Classical spins with Dzyaloshinskii–Moriya terms on the triangular lattice, with J₁, D₁ and J₂

The infinite triangular lattice consists of the integer points (x, y), with metric R² = x² + xy + y². Each site has a classical unit vector S in three dimensions, and each pair of class 1 has the energy J₁ S·S′ + D₁ n·(S×S′) and each pair of class 2 has the energy J₂ S·S′. For the separation (x, y) from S to S′, n is the shortest integer vector along (x + y, −x, −y).

class | R² | example | pairs per site
1 | 1 | (0,0) to (1,0) | 3
2 | 3 | (0,0) to (1,1) | 3

Bound the ground-state energy per site, E₀, for (J₁, D₁, J₂) = (1, 3, −1), (4, −3, 2), (−4, −6, −3) and (−5, 5, 3).

Decimal bounds are rounded outwards (lower ones down, upper ones up). Gaps come from the printed bounds.

The Luttinger–Tisza method relaxes |S| = 1 on every site to ⟨|S|²⟩ = 1 on average. The energy is then a quadratic form in Fourier modes, so E₀ ≥ min λ(k), where λ is the lowest eigenvalue of Λ = ½ Σ M e^(ik·r), summed over the separations r, with M the matrix of a bond S·MS′. Here k·r = ux + vy. The nonzero upper entries are
Λ(x,x) = Λ(y,y) = Λ(z,z) = J₁(cos u + cos(u−v) + cos v) + J₂(cos(2u−v) + cos(u+v) + cos(u−2v))
Λ(x,y) = D₁(i sin(u−v) − i sin v)
Λ(x,z) = D₁(i sin u + i sin(u−v))
Λ(y,z) = D₁(i sin u + i sin v)

Symmetric points of the zone, with some exact eigenvalues, are:
k₁ = (0°, 0°): 3J₁ + 3J₂ (×3)
k₂ = (180°, 0°): −J₁ − J₂ (×3)
k₃ = (−120°, 120°): (6J₂ − 3J₁)/2 (×3)

For (1, 3, −1), the largest singular value of M is √19 in class 1 and 1 in class 2, so term by term E₀ ≥ −3·√19 − 3·1 ≥ −16.08.
In floating point, λ = 0, 0, −9/2 at the symmetric points. The least found is −6.2578, at k = (172.6°, 86.3°). A grid of N steps along each reciprocal period misses at most B(2π/N)²/8, where B sums bounds on Λ's second derivatives in those phases. With B = 34, the grids N = 8, 64, 8192 (refined only where needed, in interval arithmetic) have the least λ = −6.2426, −6.2541, −6.25779, and so prove E₀ ≥ −8.9, −6.296, −6.2578.
Coplanar spins at azimuth k·r on the site at r, with k = (−172.6°, −86.3°), all at polar angle 90° (as whenever none is given), turning right-handedly about (1,−1,0) and averaged over a common phase, have energies per site, coupling by coupling, of (−0.862607, −4.780231, −0.614956) and E ≤ −6.2577. So −6.2578 ≤ E₀ ≤ −6.2577. Relative to the size of the upper bound, the gaps were 157% (terms) and 0.0016% (Luttinger–Tisza, all from the grid and rounding).

For (4, −3, 2), the largest singular value of M is √34 in class 1 and 2 in class 2, so term by term E₀ ≥ −3·√34 − 3·2 ≥ −23.50.
Here λ = 18, −6, 0 at the symmetric points. The least found is −9.6996, at k = (132.1°, 0°). With B = 58, the grids N = 8, 64, 8192 have the least λ = −9.6814, −9.6838, −9.6996, and so prove E₀ ≥ −14.2, −9.754, −9.6997.
Coplanar spins with k = (132.1°, 0°), turning right-handedly about (1,−2,1) and averaged over a common phase, have energies (−1.3634, −5.4524, −2.8838) and E ≤ −9.6996. So −9.6997 ≤ E₀ ≤ −9.6996. The gaps were 142% (terms) and 0.0010% (Luttinger–Tisza, all from the grid and rounding).

For (−4, −6, −3), the largest singular value of M is √88 in class 1 and 3 in class 2, so term by term E₀ ≥ −3·√88 − 3·3 ≥ −37.15.
Here λ = −21, 7, −3 at the symmetric points. The least found is −24.9809, at k = (36.1°, 18°). With B = 88, the grids N = 8, 64, 8192 have the least λ = −24.2918, −24.9789, −24.98088, and so prove E₀ ≥ −31.1, −25.09, −24.9809, in 0.2 s.
Coplanar spins with k = (36.1°, 18°), turning right-handedly about (1,−1,0) and averaged over a common phase, have energies (−10.8382, −7.6286, −6.5140) and E ≤ −24.9808. So −24.9809 ≤ E₀ ≤ −24.9808. The gaps were 49% (terms) and 0.00040% (Luttinger–Tisza, all from the grid and rounding).

For (−5, 5, 3), the largest singular value of M is √75 in class 1 and 3 in class 2, so term by term E₀ ≥ −3·√75 − 3·3 ≥ −34.99.
Here λ = −6, 2, 33/2 at the symmetric points. The least found is −20.5762, at k = (80.6°, 0°). With B = 86, the grids N = 8, 64, 8192 have the least λ = −20.3848, −20.5646, −20.5762, and so prove E₀ ≥ −27.1, −20.669, −20.5763, in 0.1 s.
Coplanar spins with k = (−80.6°, 0°), turning right-handedly about (1,−2,1) and averaged over a common phase, have energies (−6.63326, −12.08299, −1.85999) and E ≤ −20.5762. So −20.5763 ≤ E₀ ≤ −20.5762. The gaps were 70% (terms) and 0.00049% (Luttinger–Tisza, all from the grid and rounding).